Ising model on the Shastry–Sutherland lattice, with J₁, J₂, J₃, J₄ and h

The infinite Shastry–Sutherland lattice has sites (1,−2), (−2,−1), (2,1), (−1,2), repeated with periods (6,0) and (0,6), with metric R² = x² + y². Each site has a spin σ = ±1, and H = Σ J σᵢσⱼ − Σ h σᵢ, counting each pair once, with couplings labelled by symmetry class.

class | R² | example | pairs per site
1 | 8 | (4,−1) to (2,1) | 1/2
2 | 10 | (2,1) to (−1,2) | 2
3 | 20 | (−2,−1) to (2,1) | 1
4 | 32 | (1,−2) to (5,2) | 1/2

Bound the ground-state energy per site, E₀, for (J₁, J₂, J₃, J₄, h) = (4, 3, 1, −1, 1), (5, 3, 1, −1, 1), (−5, 3, 2, 1, 11) and (3, 1, 2, −2, 9).

With spatial averages M = ⟨σ⟩ and C = ⟨σᵢσⱼ⟩, the energy per site is E = (1/2)J₁C₁ + 2J₂C₂ + J₃C₃ + (1/2)J₄C₄ − hM. An inequality that holds in every state of a small cluster can be averaged over all the cluster's symmetry images. That makes it a linear constraint on these moments in any configuration, periodic or not. Below, a, b, c, … are the values on a cluster's sites, in order, and brackets give the classes of their pairs. Each step adds a constraint that the last optimum violates, and minimizes E again. The steps were picked from a wider search, with the final certificate known.

For (4, 3, 1, −1, 1), E = −M + 2C₁ + 6C₂ + C₃ − (1/2)C₄. Term by term, E ≥ −21/2 at the moments (M, C₁, C₂, C₃, C₄) = (1, −1, −1, −1, 1).
On the pair a (−2,−1), b (2,1) [in class 3], L₁ = ⟨(1−a)(1−b)⟩ = 1 − 2M + C₃ ≥ 0. It was −2 at the last optimum; now linear programming gives E ≥ −19/2 at (0, −1, −1, −1, 1).
On the triangle a (2,1), b (−1,2), c (1,4) [bc in class 1; ab, ac in 2], ⟨(a+b+c)²⟩ = 3 + 2C₁ + 4C₂ ≥ 1, as the sum is odd, so L₂ = 1 + C₁ + 2C₂ ≥ 0. It was −2; now E ≥ −11/2 at (0, 1, −1, −1, 1).
On (1,−2), (2,1), (−1,2) [ab, bc in 2; ac in 3], (a+b+c)² ≥ 1 gives L₃ = 1 + 2C₂ + C₃ ≥ 0. It was −2; now E ≥ −9/2 at (1, 1, −1, 1, 1).
On (2,1), (−1,2) [in class 2], L₄ = ⟨(1−a)(1−b)⟩ = 1 − 2M + C₂ ≥ 0. It was −2; now E ≥ −23/6 at (1/3, −1/3, −1/3, −1/3, 1).
On the square a (1,−2), b (−2,−1), c (2,1), d (−1,2) [ab, ac, bd, cd in 2; ad, bc in 3], ⟨(a+b+c+d−1)²⟩ = 5 − 8M + 8C₂ + 4C₃ ≥ 1, so L₅ = 1 − 2M + 2C₂ + C₃ ≥ 0. It was −2/3; now E ≥ −7/2 at (0, −1, 0, −1, 1).
The certificate is E + 7/2 = 2L₂ + (1/2)L₃ + (1/2)L₅ + (1/2)(1 − C₄), in which no term is negative. From above, a search of periodic cells suggests σ = −1 only where x ≡ 0 mod 2 (4-site cell). Per cell 0 of 2, 8 of 8, 0 of 4 and 0 of 2 pairs are antiparallel, and the moments are (0, 1, −1, 1, 1), so E₀ = −7/2.
Relative to the ordering energy (a uniformly random configuration’s energy minus this one’s), 7/2, the gap went 200%, 171%, 57%, 29%, 9.5%, 0, and dropping one constraint reopens it to 114% (L₂), 29% (L₃) or 9.5% (L₅).

For (5, 3, 1, −1, 1), E = −M + (5/2)C₁ + 6C₂ + C₃ − (1/2)C₄. With L₁ to L₅, E ≥ −4 at (0, −1, 0, −1, 1).
On a (1,−2), b (5,2), c (1,4), d (−1,2) [cd in 1; bc, da in 3; ab in 4], one of a = b, b ≠ c, c ≠ d, d ≠ a must fail. Their failure rates obey (1 − C₄)/2 + 2(1 + C₃)/2 + (1 + C₁)/2 ≥ 1, or L₆ = 2 + C₁ + 2C₃ − C₄ ≥ 0. It was −2; now E ≥ −11/3 at (0, −1/3, −1/3, −1/3, 1).
On a (1,−2), b (−2,−1), c (4,−1), d (2,1), e (−1,2), f (5,2), g (1,4), add these lines, whose means follow the arrows:
  3eg → 3C₁
  2(ab + ad + be + de + dg) → 10C₂
  2(ae + bd + fg) → 6C₃
  −2af → −2C₄
  2bg − (ce + cg) → 0, in a further class 5, with R² = 34
Over 2⁷ states the least sum is −7, so L₇ = 7 + 3C₁ + 10C₂ + 6C₃ − 2C₄ ≥ 0. It was −4/3; now E ≥ −18/5 at (1/5, −3/5, −1/5, −1/5, 1).
On a (1,−2), b (2,1), c (−1,2), d (5,2), e (1,4), add:
  −(a + d) − 2(b + c + e) → −8M
  2ce → 2C₁
  2(bc + be) + ab + bd → 6C₂
  2(ac + de) → 4C₃
  −2ad → −2C₄
Over 2⁵ states the least sum is −6, so L₈ = 3 − 4M + C₁ + 3C₂ + 2C₃ − C₄ ≥ 0. It was −2/5; now E ≥ −32/9 at (1/9, −1/3, −1/3, −1/9, 1).
The certificate is E + 32/9 = (77/36)L₂ + (5/18)L₅ + (1/12)L₇ + (1/9)L₈ + (2/9)(1 − C₄). Take σ = −1 only at (−2,−7), (−4,−5), (−7,−4), (5,−4), (1,−2), (10,−1), (−4,1), (2,1), (5,2), (7,4), (−2,5), (10,5), (2,7), (−7,8), (1,10), (7,10), with periods (18,0), (0,18) (36-site cell). Per cell 12 of 18, 48 of 72, 20 of 36 and 0 of 18 pairs are antiparallel, which matches the optimum, so E₀ = −32/9.
Relative to the ordering energy, 32/9, the gap went 13%, 3.1%, 1.3%, 0, and dropping one constraint reopens it to 111% (L₂), 2.0% (L₅), 3.1% (L₇) or 1.3% (L₈). For general couplings the multipliers are (6J₁ + 24J₂ − 26J₃ + h)/36 on L₂, (24J₂ + h − 12J₁ − 8J₃)/18 on L₅, (2J₃ − h)/12 on L₇, (3J₁ − 6J₂ + 2J₃ + 2h)/9 on L₈ and (12J₂ − 6J₁ − 10J₃ − 9J₄ − h)/18 on (1 − C₄). Varying h alone, the proof holds for 1/2 ≤ h ≤ 2. Below 1/2 the structure is beaten by σ = −1 only where x − y ≡ 1, 3 mod 8 (16-site cell), with moments (0, 0, −1/2, 0, 1). Above 2 it is beaten by σ = −1 only where y ≡ 1, 5 mod 9 (12-site cell), with moments (1/3, −1/3, −1/3, 1/3, 1).

For (−5, 3, 2, 1, 11), E = −11M − (5/2)C₁ + 6C₂ + 2C₃ + (1/2)C₄. With L₁ to L₈, E ≥ −17/2 at (1/2, 1, 0, 0, −1).
On (1,−2), (5,2) [in class 4], L₉ = ⟨(1−a)(1−b)⟩ = 1 − 2M + C₄ ≥ 0. It was −1; now E ≥ −8 at (1/2, 1, 0, 0, 0).
On a (1,−2), b (−2,−1), c (2,1), d (−1,2), e (5,2), f (1,4), g (−2,5), add:
  −g − 3e − 4(a + b + c + d) → −20M
  −2df → −2C₁
  2(ab + ac + bd + cd + ce) + dg → 11C₂
  2(ad + bc + ef) → 6C₃
  2ae → 2C₄
  bg − de → 0, in a further class 6, with R² = 36
  be − eg → 0, in a further class 7, with R² = 58
Over 2⁷ states the least sum is −11, so L₁₀ = 11 − 20M − 2C₁ + 11C₂ + 6C₃ + 2C₄ ≥ 0. It was −1; now E ≥ −31/4 at (1/2, 1, 0, 0, 1/2).
The certificate is E + 31/4 = (1/8)L₁ + (5/2)L₄ + (3/8)L₅ + (1/4)L₁₀ + 2(1 − C₁). Take σ = −1 only where x − y ≡ 1, 5, 15 mod 24 (16-site cell). Per cell 0 of 8, 16 of 32, 8 of 16 and 2 of 8 pairs are antiparallel, which matches the optimum, so E₀ = −31/4.
Relative to the ordering energy, 31/4, the gap went 9.7%, 3.2%, 0, and dropping one constraint reopens it to 0.65% (L₁), 21% (L₄), 2.1% (L₅) or 3.2% (L₁₀). The simpler choice of σ = −1 only where y ≡ 1, 8 mod 9 (12-site cell) has moments (1/3, 1, −1/3, 1/3, −1/3), so the certificate's nonzero term is L₁ = 2/3, and it lies (1/8)·(2/3) = 1/12 above the lower bound.

For (3, 1, 2, −2, 9), E = −9M + (3/2)C₁ + 2C₂ + 2C₃ − C₄. With L₁ to L₁₀, E ≥ −15/2 at (1, −1, 1, 1, 1).
On (4,−1), (2,1) [in class 1], L₁₁ = ⟨(1−a)(1−b)⟩ = 1 − 2M + C₁ ≥ 0. It was −2; now E ≥ −11/2 at (1/2, 0, 0, 0, 1).
On the sites of L₇, add:
  −4(a + b + d + e + g) → −20M
  3eg → 3C₁
  2(ab + ad + be + de + dg) → 10C₂
  2(ae + bd + fg) → 6C₃
  −2af → −2C₄
  2bg − (ce + cg) → 0, in class 5
Over 2⁷ states the least sum is −11, so L₁₂ = 11 − 20M + 3C₁ + 10C₂ + 6C₃ − 2C₄ ≥ 0. It was −1; now E ≥ −97/18 at (5/9, 1/9, 1/9, 1/9, 1).
The certificate is E + 97/18 = (4/3)L₁ + (8/9)L₄ + (7/6)L₁₁ + (1/9)L₁₂ + (7/9)(1 − C₄). Take σ = −1 only at (4,−7), (−1,−4), (7,−2), (2,1), (−7,2), (−2,5), (8,7), (−5,10), with periods (18,0), (0,18) (36-site cell). Per cell 8 of 18, 32 of 72, 16 of 36 and 0 of 18 pairs are antiparallel, which matches the optimum, so E₀ = −97/18.
Relative to the ordering energy, 97/18, the gap went 39%, 2.1%, 0, and dropping one constraint reopens it to 33% (L₁), 11% (L₄), 39% (L₁₁) or 2.1% (L₁₂). As C₂ = 1/9 − (2/3)L₁ − (1/9)L₄ − (1/3)L₁₁ + (1/9)L₁₂ − (2/9)(1 − C₄), any configuration within ε of E₀ has 1/9 − (1/2)ε ≤ C₂ ≤ 1/9 + ε.

The searches whose results were kept took 0.6 s.